Two-electron density-matrix bounds for the ozonide ion (O₃⁻), (13e, 9o)

The model geometry is C2v, with these bond lengths in Å: O1–O2, O2–O3 1.33. Angle: O1–O2–O3 116°. H is the Coulomb Hamiltonian of 13 electrons in the 9 natural orbitals of a ²B₁ CASSCF/cc-pVDZ solution, with 6 inner orbitals (4 a₁, 2 b₂) kept full. This finite model is defined by its integrals in double precision, and its lower bounds say nothing about the continuum.

Orbitals (C2v labels; main atomic weights):
1 (b₂): nonbonding; O1/O3 2p 93%
2 (a₁): nonbonding; O1/O3 2p 72%, O2 2s 22%
3 (b₁): π(O–O); O2 2p 58%, O1/O3 2p 42%
4 (a₂): nonbonding π; O1/O3 2p 99%
5 (a₁): σ(O–O); O2 2p 55%, O1/O3 2p 41%
6 (b₂): σ(O–O); O1/O3 2p 58%, O2 2p 41%
7 (b₁): π*(O–O); O1/O3 2p 58%, O2 2p 42%
8 (a₁): σ*(O–O); O1/O3 2p 55%, O2 2p 23%
9 (b₂): σ*(O–O); O1/O3 2p 45%, O2 2p 44%

The determinant Φ with occupations |222222100⟩ and unpaired spins up lies at −224.3391 hartree. E is H's lowest doublet eigenvalue, in millihartree (mEh) from there, and −E will be called the correlation energy. How closely does each positivity condition bound E, and what does it forbid?

Energy bounds are rounded outwards (lower ones down, upper ones up). The gaps and percentages that follow come from the printed numbers, and are rounded down where marked ≥.

⟨H⟩ is linear in the one- and two-electron density matrices (the moments), so its minimum under conditions that every state obeys is a lower bound, here certified in interval arithmetic. The minimizing moments are called the optimum. With annihilators a, occupations n = a†a and their total N, ⟨B†B⟩ ≥ 0 for any linear combination B of monomials aa (D), a†a† (Q) or a†a (G). For aaa (T1) or a†aa (T2), the three-electron terms cancel in ⟨B†B + BB†⟩ ≥ 0. With S_z = S = 1/2, the sum rules are ⟨X(N↑ − 7)⟩ = ⟨X(N↓ − 6)⟩ = ⟨XS₊⟩ = 0 for X = 1 or a†a. They fix 21 ↑↑, 42 ↑↓ and 15 ↓↓ electron pairs, and 1, 6 and 3 hole pairs. The 1,271 distinct moments fill blocks of these sizes.
operators | A₁ | A₂ | B₁ | B₂
D, Q, ΔS_z = 0 | 23 | 18 | 18 | 22
D, Q, ΔS_z = ±1 | 7 | 9 | 9 | 11
G, ΔS_z = 0 | 46 | 36 | 36 | 44
G, ΔS_z = ±1 | 23 | 18 | 18 | 22
T1, ΔS_z = ±1/2 | 81 | 83 | 79 | 81
T1, ΔS_z = ±3/2 | 19 | 25 | 21 | 19
T2, ΔS_z = ±1/2 | 270 | 258 | 255 | 270
T2, ΔS_z = ±3/2 | 81 | 83 | 79 | 81

H couples Φ by V = 145 mEh to a function with occupations |222121210⟩ that lies Δ = 915 above it, so those two alone reach about Δ/2 − √(V² + Δ²/4) = −22. Full CI (473 ²B₁ functions) gives a state Ψ with the leading weights |222222100⟩ 0.916, |222121210⟩ 0.016, |222211111⟩ 0.011, |221221201⟩ 0.0093, |222112201⟩ 0.0080, |221212210⟩ 0.0078 and occupations 1.993, 1.992, 1.980, 1.970, 1.953, 1.941, 1.047, 0.069, 0.056. Ψ proves E ≤ −138.973 and is numerically exact, so a lower bound's gap to that is its own slack. Among cheaper upper bounds, CISD (75 functions) gives −131.2, CISDT (245 functions) gives −134.9 and CISDTQ (422 functions) gives −138.911, with excitations counted by orbital occupations.

In the ladder, Pauli caps each spin orbital at one electron. An eigenvalue is the least value of a condition's mean square over B with coefficients of norm 1, and the last column has those below −10⁻⁵ of the next two conditions, at each optimum.
conditions | E ≥ | gap | gap over −E | seconds | eigenvalues
D | −14774 | 14635.027 | 10531% | 2.2 | Q −5.5, G −36
D+Pauli | −12028 | 11889.027 | 8555% | 1.3 | Q −1.0, G −10
DQ | −636 | 497.027 | 358% | 1.7 | G −0.69, T1 −0.23
DG | −183.6 | 44.627 | 32% | 2.9 | Q −0.075, T1 −0.037
DQG | −150.81 | 11.837 | 8.5% | 2.9 | T1 −0.0042, T2 −0.0091
DQG+T1 | −148.84 | 9.867 | 7.1% | 5.4 | T2 −0.0050
DQG+T2 | −140.792 | 1.819 | 1.3% | 32 | –
DQG+T1+T2 | −140.792 | 1.819 | 1.3% | 38 | –

D alone lets orbital 6 [σ(O–O)] hold 5.27 electrons, and Pauli closes 19% of the D gap.

The D+Pauli optimum violates Q, for example on orbital 4 [nonbonding π]. For B = a†₄↑a†₄↓, B†B = (1−n₄↑)(1−n₄↓) = 1 − n₄↑ − n₄↓ + n₄↑n₄↓ has the rounded mean 0.000 in Ψ, but −0.995 in that optimum. In all, Q closes 96% of the D+Pauli gap. Imposing this inequality alone gains next to nothing.

The DQ optimum violates G, for example on orbitals 8, 9 [σ*(O–O)]. For B = a†₉↓a₈↓, B†B = n₈↓(1−n₉↓) = n₈↓ − n₈↓n₉↓ has the mean 0.030 in Ψ, but −0.104 in that optimum. In all, G closes 98% of the DQ gap. Imposing this inequality alone gains next to nothing. All of G on these 2 orbitals gives E ≥ −631, or 1.0% of the gain from G.

The DG optimum violates Q, for example on orbitals 1 [nonbonding] and 4 [nonbonding π]. For B = a†₁↓a†₄↓, B†B = (1−n₁↓)(1−n₄↓) = 1 − n₁↓ − n₄↓ + n₁↓n₄↓ has the mean 0.001 in Ψ, but −0.020 in that optimum. In all, Q closes 73% of the DG gap. Imposing this inequality alone gives E ≥ −183.3, or 0.9% of the gain from Q. All of Q on these 2 orbitals gives E ≥ −183.3, or 0.9% of that gain.

The DQG optimum violates T1, for example on orbitals 5, 6 [σ(O–O)] and 8 [σ*(O–O)]. For B = a₈↓a₆↓a₅↓ (braces are anticommutators), {B†, B} = n₅↓n₆↓n₈↓ + (1−n₅↓)(1−n₆↓)(1−n₈↓) = 1 − n₅↓ − n₆↓ − n₈↓ + n₅↓n₆↓ + n₅↓n₈↓ + n₆↓n₈↓ has the mean 0.0033 in Ψ, but −0.0007 in that optimum. In all, T1 closes 17% of the DQG gap. Imposing this inequality alone gains next to nothing. All of T1 on these 3 orbitals gains next to nothing.

The DQG optimum violates T2, for example on orbitals 5, 6 [σ(O–O)] and 8, 9 [σ*(O–O)]. Take B₁ = a†₈↑a₉↓a₅↓ and B₂ = a†₈↑a₈↓a₆↓.
rounded mean of | Ψ | DQG
{B₁†, B₁} = n₅↓(1−n₈↑)n₉↓ + (1−n₅↓)n₈↑(1−n₉↓) = n₈↑ − n₅↓n₈↑ + n₅↓n₉↓ − n₈↑n₉↓ | 0.0198 | 0.0241
{B₂†, B₂} = n₆↓(1−n₈↑)n₈↓ + (1−n₆↓)n₈↑(1−n₈↓) | 0.0120 | 0.0060
{B₁†, B₂} = [(1−n₈↑) + n₈↑]a†₅↓a†₉↓a₈↓a₆↓ = a†₅↓a†₉↓a₈↓a₆↓ | −0.0126 | −0.0144
In the last column the cross term's size exceeds the Cauchy–Schwarz limit √(0.0241×0.0060) = 0.0120. For B = B₁ + 2B₂, ⟨B†B + BB†⟩ = 0.0241 + 4×0.0060 − 4×0.0144 = −0.0095, against 0.0174 in Ψ. In all, T2 closes 85% of the DQG gap. Imposing this 2×2 block alone gives E ≥ −150.76, or 0.5% of the gain from T2. All of T2 on these 4 orbitals gives E ≥ −150.10, or 7.1% of that gain.

The DQG+T1 optimum violates T2, for example on orbitals 1 [nonbonding], 4 [nonbonding π], 7 [π*(O–O)] and 8 [σ*(O–O)]. Take B₁ = a†₇↑a₈↓a₇↓ and B₂ = a†₇↑a₄↓a₁↓.
rounded mean of | Ψ | DQG+T1
{B₁†, B₁} = (1−n₇↑)n₇↓n₈↓ + n₇↑(1−n₇↓)(1−n₈↓) = n₇↑ − n₇↑n₇↓ − n₇↑n₈↓ + n₇↓n₈↓ | 0.9321 | 0.9180
{B₂†, B₂} = n₁↓n₄↓(1−n₇↑) + (1−n₁↓)(1−n₄↓)n₇↑ | 0.0016 | 0.0009
{B₁†, B₂} = [(1−n₇↑) + n₇↑]a†₇↓a†₈↓a₄↓a₁↓ = a†₇↓a†₈↓a₄↓a₁↓ | 0.0255 | 0.0346
In the last column the cross term's size exceeds the Cauchy–Schwarz limit √(0.9180×0.0009) = 0.0287. For B = B₁ − 20B₂, ⟨B†B + BB†⟩ = 0.9180 + 400×0.0009 − 40×0.0346 = −0.1060, against 0.5521 in Ψ. In all, T2 closes 82% of the DQG+T1 gap. Imposing this 2×2 block alone gains next to nothing. All of T2 on these 4 orbitals gains next to nothing.

The optima's moments, here and above, are uncertified. In this selection, n with no arrow counts both spins, and S is an orbital's spin.
rounded mean of | Ψ | DQG+T1+T2 | DQG+T1 | DQG | DQ
n₁ | 1.993 | 1.992 | 1.987 | 1.987 | 1.655
n₂ | 1.992 | 1.991 | 1.987 | 1.987 | 1.829
n₃ | 1.980 | 1.980 | 1.977 | 1.977 | 1.899
n₄ | 1.970 | 1.968 | 1.962 | 1.961 | 1.782
n₅ | 1.953 | 1.950 | 1.944 | 1.943 | 1.821
n₆ | 1.941 | 1.938 | 1.935 | 1.934 | 1.809
n₇ | 1.047 | 1.050 | 1.061 | 1.064 | 1.350
n₈ | 0.069 | 0.072 | 0.081 | 0.081 | 0.457
n₉ | 0.056 | 0.059 | 0.066 | 0.066 | 0.397
a†₈↑a†₈↓a₅↓a₅↑ | −0.079 | −0.081 | −0.092 | −0.102 | −0.186
a†₉↑a†₉↓a₆↓a₆↑ | −0.072 | −0.074 | −0.083 | −0.094 | −0.134
a†₈↑a†₈↓a₆↓a₆↑ | −0.056 | −0.057 | −0.057 | −0.056 | −0.095
S₆·S₈ | −0.011 | −0.011 | −0.013 | −0.015 | −0.006
S₆·S₉ | −0.009 | −0.009 | −0.010 | −0.009 | −0.004

So −140.792 ≤ E ≤ −138.973. CISD provably holds at least 131.2/150.81 ≥ 86.9% of the correlation energy by DQG, and 131.2/140.792 ≥ 93.1% by DQG+T1+T2.